Cutting a 12-site piece of the triangular lattice into fragments: lower bounds in the Hubbard model

The sites, with one orbital each, lie on a triangular grid:

   1   2
 3       4   5   6
   7   8       9
    10
  11  12

The 15 nearest-neighbour bonds are 1–2, 4–5–6, 7–8, 10–11–12, 1–3, 2–4, 3–7, 4–8, 5–9, 6–9, 7–10, 8–10 and 10–12. The Hamiltonian is H = −t Σ hᵢⱼ + U Σ nᵢ↑nᵢ↓, where hᵢⱼ = Σσ (c†ᵢσ cⱼσ + h.c.) hops along a bond. Here t = 1 and U = 3, so energies are in units of t.

We bound E₀, the lowest energy of this finite lattice model with 12 electrons, using interacting pieces of at most six sites.

Bounds are rounded outwards (lower ones down, upper ones up), unless marked “about”. Gaps and percentages come from the printed numbers.

From above, the best determinant found, with Sᶻ = 1, gives −7.552 and a Lanczos vector of spin 0 over 853,776 determinants gives E₀ ≤ −9.012, with a hopping energy of −14.4. For a lower bound, put xᵢ = nᵢ − 1 and qᵢ = xᵢ²/2. Since Σxᵢ = 0, the on-site terms equal 3Σqᵢ, and any multiple μΣxᵢ can be subtracted. If H is cut into pieces, E₀ is at least the sum of their lowest eigenvalues, each taken over all electron numbers N and spins S (Anderson's bound).

Start with the bonds. Each term is shared equally among those of the 15 pieces that contain it. Here μ = 0. Like pieces share a row.

piece | how many | N, S | energy ≥
−h₁₂ + (3/2)(q₁ + q₂) | 4 | 2, 0 | −1.386001
−h₂₄ + (3/2)q₂ + q₄ | 4 | 2, 0 | −1.470382
−h₄₅ + q₄ + q₅ | 3 | 2, 0 | −1.561553
−h₇,₁₀ + q₇ + (3/4)q₁₀ | 2 | 2, 0 | −1.609793
−h₁₀,₁₁ + (3/4)q₁₀ + (3/2)q₁₁ | 2 | 2, 0 | −1.515097

So E₀ ≥ −4×1.386001 − 4×1.470382 − 3×1.561553 − 2×1.609793 − 2×1.515097 = −22.359971. The pieces' ground states disagree: ⟨q₇⟩ is 0.175 in {3, 7} but 0.197 in {7, 10} (the symmetry-averaged trial state has 0.164). Moving a little of a term to the piece where it contributes the higher energy raises the sum.

The next table tunes the shares, then adds a free-electron piece that spans the whole graph (its minimum is −Σ|one-electron levels|), and then lets overlapping pieces trade terms Sᵢ·Sⱼ, xᵢxⱼ and longer hops that cancel in the sum. Each entry has its own tuned μ. A piece that lies inside a larger one is dropped.

pieces | how many | sites in each | equal | tuned | free piece | trades | gap/hopping energy | seconds
bonds | 15 | 2 | −22.360 | −22.321 | −14.143 | −14.143 | 36% | 1.3
stars (a site and its neighbours) | 8 | 3–5 | −11.262 | −10.170 | −10.152 | −9.906 | 6.2% | 2.1
connected triples | 19 | 3 | −14.274 | −11.247 | −10.784 | −10.726 | 12% | 3.1
connected sets of four | 27 | 4 | −14.675 | −10.098 | −10.092 | −9.769 | 5.3% | 14
bonds with all their neighbours | 9 | 4–6 | −10.679 | −9.652 | −9.652 | −9.413 | 2.8% | 30

For the bonds with all their neighbours, the three steps remove 62%, 0% and 14% of the equal shares' gap. Without the free piece, the tuned bonds do worse than simply dropping U, which gives about −16.39.

Here is a whole certificate on the bonds with all their neighbours, with the shares from the column “tuned” rounded. Here μ = 0.66. Two pieces are left with no terms. A piece's slack is its mean in the trial state less its bound.

piece | copies | N, S | energy ≥ | slack
−0.89h₁₂ − 0.44h₁₃ − 0.33h₂₄ + 2.43q₁ + 2.53q₂ + 0.37q₃ + 0.18q₄ − 0.46x₁ − 0.54x₂ − 0.15x₃ − 0.11x₄ | 1 | 4, 0 | −1.308 | 0.152
−0.11h₁₂ − 0.13h₁₃ − 0.07h₃₇ + 0.44q₁ + 0.17q₂ + 0.3q₃ + 0.08q₇ − 0.09(x₁ + x₃) − 0.06x₂ − 0.04x₇ | 1 | 4, 0 | −0.255 | 0.025
−0.43h₁₃ − 0.85h₃₇ − 0.54(h₇₈ + h₇,₁₀) − 0.29h₈,₁₀ + 0.13q₁ + 2.25q₃ + 2.35q₇ + 0.51q₈ + 0.67q₁₀ − 0.11x₁ − 0.45x₃ − 0.44x₇ − 0.25x₈ − 0.21x₁₀ | 1 | 5, 1/2 | −1.841 | 0.125
−0.31h₂₄ − 0.6h₄₅ − 0.33h₄₈ − (h₅₆ + h₅₉ + h₆₉) + 0.03q₂ + 1.28q₄ + 2.57q₅ + 3(q₆ + q₉) − 0.02q₈ − 0.01x₂ − 0.23x₄ − 0.59x₅ − 0.66(x₆ + x₉) + 0.01x₈ | 1 | 5, 1/2 | −2.518 | 0.075
−0.36(h₂₄ + h₇₈) − 0.4h₄₅ − 0.64h₄₈ − 0.22h₇,₁₀ − 0.44h₈,₁₀ + 0.27q₂ + 1.53q₄ + 0.43q₅ + 0.1q₇ + 2.02q₈ + 0.51q₁₀ − 0.05x₂ − 0.33x₄ − 0.07x₅ − 0.16x₇ − 0.42x₈ − 0.19x₁₀ | 1 | 7, 1/2 | −1.646 | 0.174
−0.08h₃₇ − 0.07h₇₈ − 0.18h₇,₁₀ − 0.15h₈,₁₀ − 0.59(h₁₀,₁₁ + h₁₀,₁₂) − 0.58h₁₁,₁₂ + 0.08q₃ + 0.4q₇ + 0.24q₈ + 1.12q₁₀ + 1.75(q₁₁ + q₁₂) + 0.03x₃ − 0.02x₇ + 0.01x₈ − 0.14x₁₀ − 0.38(x₁₁ + x₁₂) | 1 | 6, 0 | −1.261 | 0.062
−0.03(h₄₈ + h₇₈) − 0.06h₇,₁₀ − 0.12h₈,₁₀ − 0.41(h₁₀,₁₁ + h₁₀,₁₂) − 0.42h₁₁,₁₂ + 0.01q₄ + 0.07q₇ + 0.25q₈ + 0.7q₁₀ + 1.25(q₁₁ + q₁₂) + 0.01x₄ − 0.01x₈ − 0.12x₁₀ − 0.28(x₁₁ + x₁₂) | 1 | 5, 1/2 | −0.836 | 0.039

So E₀ ≥ −1.308 − 0.255 − 1.841 − 2.518 − 1.646 − 1.261 − 0.836 = −9.665. The slacks add up to 0.652, which is this certificate's gap up to rounding, and 27% of that lies in the piece on {2, 4, 5, 7, 8, 10}. The best entry in the table of all the cuts gives −9.413 ≤ E₀ ≤ −9.012.